Effective mass along ∇x from the ground state's density, in a tetragonal lattice with space group P4cc

In the infinite continuum, H = −∇² + (∇²√ρ)/√ρ has ground state √ρ, where

ρ = 1 − 0.2 C₁ + 0.4 C₂ + 0.35 C₃
C₁ = cos x + cos y
C₂ = sin 2z
C₃ = sin 2x sin y cos z − sin x sin 2y cos z

The coordinates are the phases of the reciprocal basis vectors, in which ∇² = ∂x² + ∂y² + 1.5∂z². For small k along ∇x the lowest band is φ|k|². Bound φ = m/m*, which is also a mean-field condensate's superfluid fraction at this density.

Bounds and percentage ranges are rounded outwards (lower limits down, upper ones up). Percentages come from the printed numbers.

For periodic u, the state √ρ exp(iκ(x + u)) has energy κ²J, where J = ⟨ρ|∇(x + u)|²⟩ is a mean over the cell. The best u is exact to order κ², so φ = min J. Subdividing the cell proves 0.15 ≤ ρ ≤ 1.85, so φ ≥ 0.15. By Cauchy–Schwarz, any conserved current also gives a lower bound. A uniform one gives φ ≥ 1/⟨1/ρ⟩ ≥ 0.79, and straight streamlines (Leggett) the mean of each line's harmonic mean, φ ≥ 0.93. At fixed x, ρ averages to 1 − 0.2 cos x, so the best u(x) gives the harmonic mean of that, φ ≤ 0.980.

Any u has a residual r = ∇·ρ∇(x + u), and correcting it would lower J by exactly ⟨r (−∇·ρ∇)⁻¹ r⟩. Replacing ρ there by its extremes puts the minimum between J − R/0.15 and J − R/1.85, where R = ⟨r (−∇²)⁻¹ r⟩. These 29 waves are needed, with −∇²f = tf:

wave | t | mean square
f₁ = sin x | 1 | 1/2
f₂ = cos 2x sin y cos z | 6.5 | 1/8
f₃ = cos x sin 2y cos z | 6.5 | 1/8
f₄ = sin x cos y | 2 | 1/4
f₅ = cos x sin y cos z | 3.5 | 1/8
f₆ = sin 2x | 4 | 1/2
f₇ = sin 2y cos z | 5.5 | 1/4
f₈ = cos 2x sin y sin z | 6.5 | 1/8
f₉ = cos x sin 2y sin z | 6.5 | 1/8
f₁₀ = sin x sin 2z | 7 | 1/4
f₁₁ = sin x cos y cos 2z | 8 | 1/8
f₁₂ = cos 2x sin 2y cos z | 9.5 | 1/8
f₁₃ = sin 3x cos y | 10 | 1/4
f₁₄ = sin 2x cos 2z | 10 | 1/4
f₁₅ = sin x cos 3y | 10 | 1/4
f₁₆ = cos 3x sin y cos z | 11.5 | 1/8
f₁₇ = cos x sin 3y cos z | 11.5 | 1/8
f₁₈ = sin 4x | 16 | 1/2
f₁₉ = sin 3x cos y cos 2z | 16 | 1/8
f₂₀ = sin x cos 3y cos 2z | 16 | 1/8
f₂₁ = sin 3x cos 3y | 18 | 1/4
f₂₂ = cos 2x sin y sin 3z | 18.5 | 1/8
f₂₃ = cos x sin 2y sin 3z | 18.5 | 1/8
f₂₄ = sin 4x cos 2y | 20 | 1/4
f₂₅ = sin 2x cos 4y | 20 | 1/4
f₂₆ = sin 4x cos 2z | 22 | 1/4
f₂₇ = sin 3x cos 3y cos 2z | 24 | 1/8
f₂₈ = sin 4x cos 2y cos 2z | 26 | 1/8
f₂₉ = sin 2x cos 4y cos 2z | 26 | 1/8

∇x·∇C₁ = −f₁, ∇x·∇C₂ = 0 and ∇x·∇C₃ = 2 f₂ − f₃. So u = 0 has r = 0.2 f₁ + 0.7 f₂ − 0.35 f₃ and R = 0.2²×(1/2)/1 + 0.7²×(1/8)/6.5 + 0.35²×(1/8)/6.5 ≈ 0.03178, giving 0.788 ≤ φ ≤ 0.983, which gains nothing from below. Next vary u in f₁, f₂ and f₃.

−∇·(C₁∇f₁) = f₄ + f₆
−∇·(C₂∇f₁) = f₁₀
−∇·(C₃∇f₁) = −(1/2) f₅ + f₁₂ − (3/2) f₁₆
−∇·(C₁∇f₂) = (9/4) f₅ + (15/4) f₁₂ + (17/4) f₁₆
−∇·(C₂∇f₂) = (7/4) f₈ + (19/4) f₂₂
−∇·(C₃∇f₂) = (1/8) f₄ + (1/2) f₁₁ − (5/8) f₁₃ − (5/8) f₁₅ + f₁₈ − f₁₉ − f₂₀ + (9/8) f₂₁ − (5/4) f₂₄ + (11/8) f₂₆ + (3/2) f₂₇ − (13/8) f₂₈
−∇·(C₁∇f₃) = (9/4) f₅ + (11/4) f₇ + (15/4) f₁₂ + (17/4) f₁₇
−∇·(C₂∇f₃) = (7/4) f₉ + (19/4) f₂₃
−∇·(C₃∇f₃) = (1/8) f₄ − (1/4) f₆ + (1/2) f₁₁ + (5/8) f₁₃ − (5/8) f₁₄ − (5/8) f₁₅ + f₁₉ − f₂₀ − (9/8) f₂₁ + (5/4) f₂₅ − (3/2) f₂₇ + (13/8) f₂₉

With coefficients c₁, c₂ and c₃, J = 1 − 0.2 c₁ − 0.175 c₂ + 0.0875 c₃ + 0.5 c₁² + 0.8125 c₂² + 0.8125 c₃². Near its minimum, u = 0.2 f₁ + 0.11 f₂ − 0.05 f₃ has J ≈ 0.9682 and
r = −0.015 f₂ − 0.025 f₃ + 0.037375 f₄ + 0.062 f₅ + 0.035625 f₆ − 0.0275 f₇ − 0.077 f₈ + 0.035 f₉ − 0.08 f₁₀ − 0.0105 f₁₁ − 0.025 f₁₂ + 0.035 f₁₃ − 0.0109375 f₁₄ + 0.013125 f₁₅ + 0.1985 f₁₆ − 0.0425 f₁₇ − 0.0385 f₁₈ + 0.056 f₁₉ + 0.021 f₂₀ − 0.063 f₂₁ − 0.209 f₂₂ + 0.095 f₂₃ + 0.048125 f₂₄ + 0.021875 f₂₅ − 0.0529375 f₂₆ − 0.084 f₂₇ + 0.0625625 f₂₈ + 0.0284375 f₂₉.
Then R ≈ 0.001995 (its largest parts being 21% from f₁₆, 15% from f₂₂ and 11% from f₁₀), so 0.954 ≤ φ ≤ 0.968. The best u has the symmetry of ∇x·∇ρ, and all such waves up to a cutoff give:

symmetrized waves in u | J ≤ | φ ≥ | φ ≤ | width/(1 − φ) | time
15 with t ≤ 6.5 | 0.9676 | 0.9582 | 0.9668 | 25% | 1 ms
33 with t ≤ 11 | 0.9673 | 0.9597 | 0.9667 | 20% | 6 ms
75 with t ≤ 19 | 0.9662 | 0.9642 | 0.9660 | 5.3% | 2 ms
167 with t ≤ 33.5 | 0.96585 | 0.96539 | 0.96582 | 1.3% | 9 ms
368 with t ≤ 57.5 | 0.965761 | 0.965694 | 0.965756 | 0.18% | 23 ms

So 1.035458 ≤ m*/m ≤ 1.035525. The table's percentages take 1 − φ as 0.034244. Second order in ρ − 1 gives 1 − 0.03178, which is provably too high, by 7.1% to 7.4% of 1 − φ. Along ∇z, φ lies in [0.9017, 0.9019], so that direction is heavier.

Changing the modulation gives:

ρ | second order | certified φ
1 − 0.1 C₁ + 0.2 C₂ + 0.175 C₃ | 0.9921 | [0.9919, 0.9920]
1 + 0.4 C₂ + 0.35 C₃ | 0.9882 | [0.9872, 0.9873]
1 − 0.2 C₁ + 0.35 C₃ | 0.9682 | [0.9668, 0.9669]
1 − 0.2 C₁ + 0.4 C₂ | 0.9800 | [0.9792, 0.9793]